The second heavy-hole miniband of a GaAs/AlGaAs superlattice with six layers in 10 nm

At zero in-plane momentum, a heavy hole's envelope u(z) has H = −(d/dz) p (d/dz) + V, with p = (38.1/m) meV nm² for a relative mass m. These model layers repeat without end:

layer | material | d (nm) | V (meV) | m
1 | Al0.3Ga0.7As | 1.5 | 150 | 0.38
2 | GaAs | 2.5 | 0 | 0.35
3 | Al0.1Ga0.9As | 1.2 | 50 | 0.36
4 | Al0.3Ga0.7As | 0.8 | 150 | 0.38
5 | GaAs | 2.5 | 0 | 0.35
6 | Al0.1Ga0.9As | 1.5 | 50 | 0.36

Enclose miniband 2 for all Bloch vectors, in meV.

All bounds are rounded outwards (lower ones down, upper ones up). Widths, gaps and percentages come from the printed bounds.

A free (Neumann) cut lets u jump, so it can only lower the levels. A hard (Dirichlet) one forces u = 0, and can only raise them. Neither leaves any dependence on the Bloch vector. Cutting all six interfaces leaves boxes with levels V + p(jπ/d)², from j = 0 if free and j = 1 if hard. Here p ≈ 100.26, 108.86, 105.833, 100.26, 108.86, 105.833 and pπ²/d² ≈ 439.8, 171.9, 725.4, 1546, 171.9, 464.2. Rounded outwards, the free levels start 0, 0, 50 and the hard ones 172, 172, 515.

Cutting through the middles of layers 1 and 4 leaves two wells.

between layers | lowest free levels ≥ | lowest hard levels ≤
1 and 4 | 35.6, 120.0 | 55.8, 209.3
4 and 1 | 31.9, 113.7 | 56.2, 191.5

Sorted, these put miniband 2 in [35.6, 56.2] and miniband 3 above 113.7, which proves a gap between them.

Each level is certified by a count. A layer's solution with end values u and w gives ⟨H − E⟩ = a(u² + w²) − 2buw, where q = √(|E − V|/p), a = pq cot qd and b = pq/sin qd (hyperbolic if E < V). Adding these forms gives an exact Schur complement, a cyclic matrix in which neighbouring interfaces couple by −b (the last by +b if u is antiperiodic). So the levels below E number Σ ⌊qd/π⌋, over layers with E > V, plus that matrix's negative pivots (Wittrick–Williams).

By Floquet theory the bottom of miniband 2 is the second antiperiodic level. At E = 46.8, with p and q unrounded in the later columns:

layer | E − V | q | qd | a | b
1 | −103.2 | 1.0145 | 1.522 | 111.903 | 46.638
2 | 46.8 | 0.6557 | 1.639 | −4.891 | 71.543
3 | −3.2 | 0.1739 | 0.209 | 89.471 | 87.558
4 | −103.2 | 1.0145 | 0.812 | 151.712 | 112.558
5 | 46.8 | 0.6557 | 1.639 | −4.891 | 71.543
6 | −3.2 | 0.1739 | 0.261 | 72.148 | 69.762

From the interface before layer 1, the diagonal is 184.051, 107.012, 84.580, 241.183, 146.821, 67.257 and the corner entry 69.762. These rounded entries have pivots 184, 95.2, 30.8, −7.6, 1807, 0.053, of the same signs as the exact ones, so the count is 0 + 1 = 1 and the bottom is above 46.8.

The top of miniband 2 is the second periodic level. At E = 54.8:

layer | E − V | q | qd | a | b
1 | −95.2 | 0.9744 | 1.462 | 108.80 | 47.88
2 | 54.8 | 0.7095 | 1.774 | −15.90 | 78.85
3 | 4.8 | 0.2130 | 0.256 | 86.27 | 89.16
4 | −95.2 | 0.9744 | 0.780 | 149.74 | 113.48
5 | 54.8 | 0.7095 | 1.774 | −15.90 | 78.85
6 | 4.8 | 0.2130 | 0.319 | 68.14 | 71.77

From the interface before layer 1, the diagonal is 176.94, 92.90, 70.37, 236.01, 133.84, 52.24 and the corner entry −71.77. These rounded entries have pivots 177, 79.9, −7.4, 1310, 124, −0.60, of the same signs as the exact ones, so the count is 0 + 2 = 2 and the top is below 54.8.

Bisecting on the same count gives the levels for each choice of cut:

cut at | bottom ≥ | top ≤ | excess over the last row's width | time
every interface | 0 | 172 | 2072% | –
every barrier | 35.6 | 56.2 | 160% | 0.3 s
middle of layer 1 only | 46.28 | 55.90 | 21% | 85 ms on average
middle of layer 2 only | 46.7 | 111.4 | 717% | –
middle of layer 3 only | 39.9 | 66.2 | 232% | –
middle of layer 4 only | 40.4 | 56.1 | 98% | –
middle of layer 5 only | 39.1 | 108.1 | 771% | –
middle of layer 6 only | 45.6 | 65.0 | 145% | –
no cut | 46.80 | 54.72 | – | 71 ms

The free cut in layer 4 loses about 6.4 at the bottom. Adding γu² just after it and subtracting γu² just before it changes nothing in the uncut crystal, but makes the bound 46.65 at γ = 420, 46.80 at γ = 840 and 46.77 at γ = 1700 meV nm. These γ are chosen from the uncut crystal's edge state, as about half, once and twice its p(du/dz)/u ≈ 836 there.

With no cut, the bottom is also at most 46.81 and the top at least 54.71, so the width lies in [7.90, 7.92]. Miniband 1 ends in [39.09, 39.10], so the gap below lies in [7.70, 7.72]. Miniband 3 starts in [116.78, 116.79], so the gap above lies in [62.06, 62.08].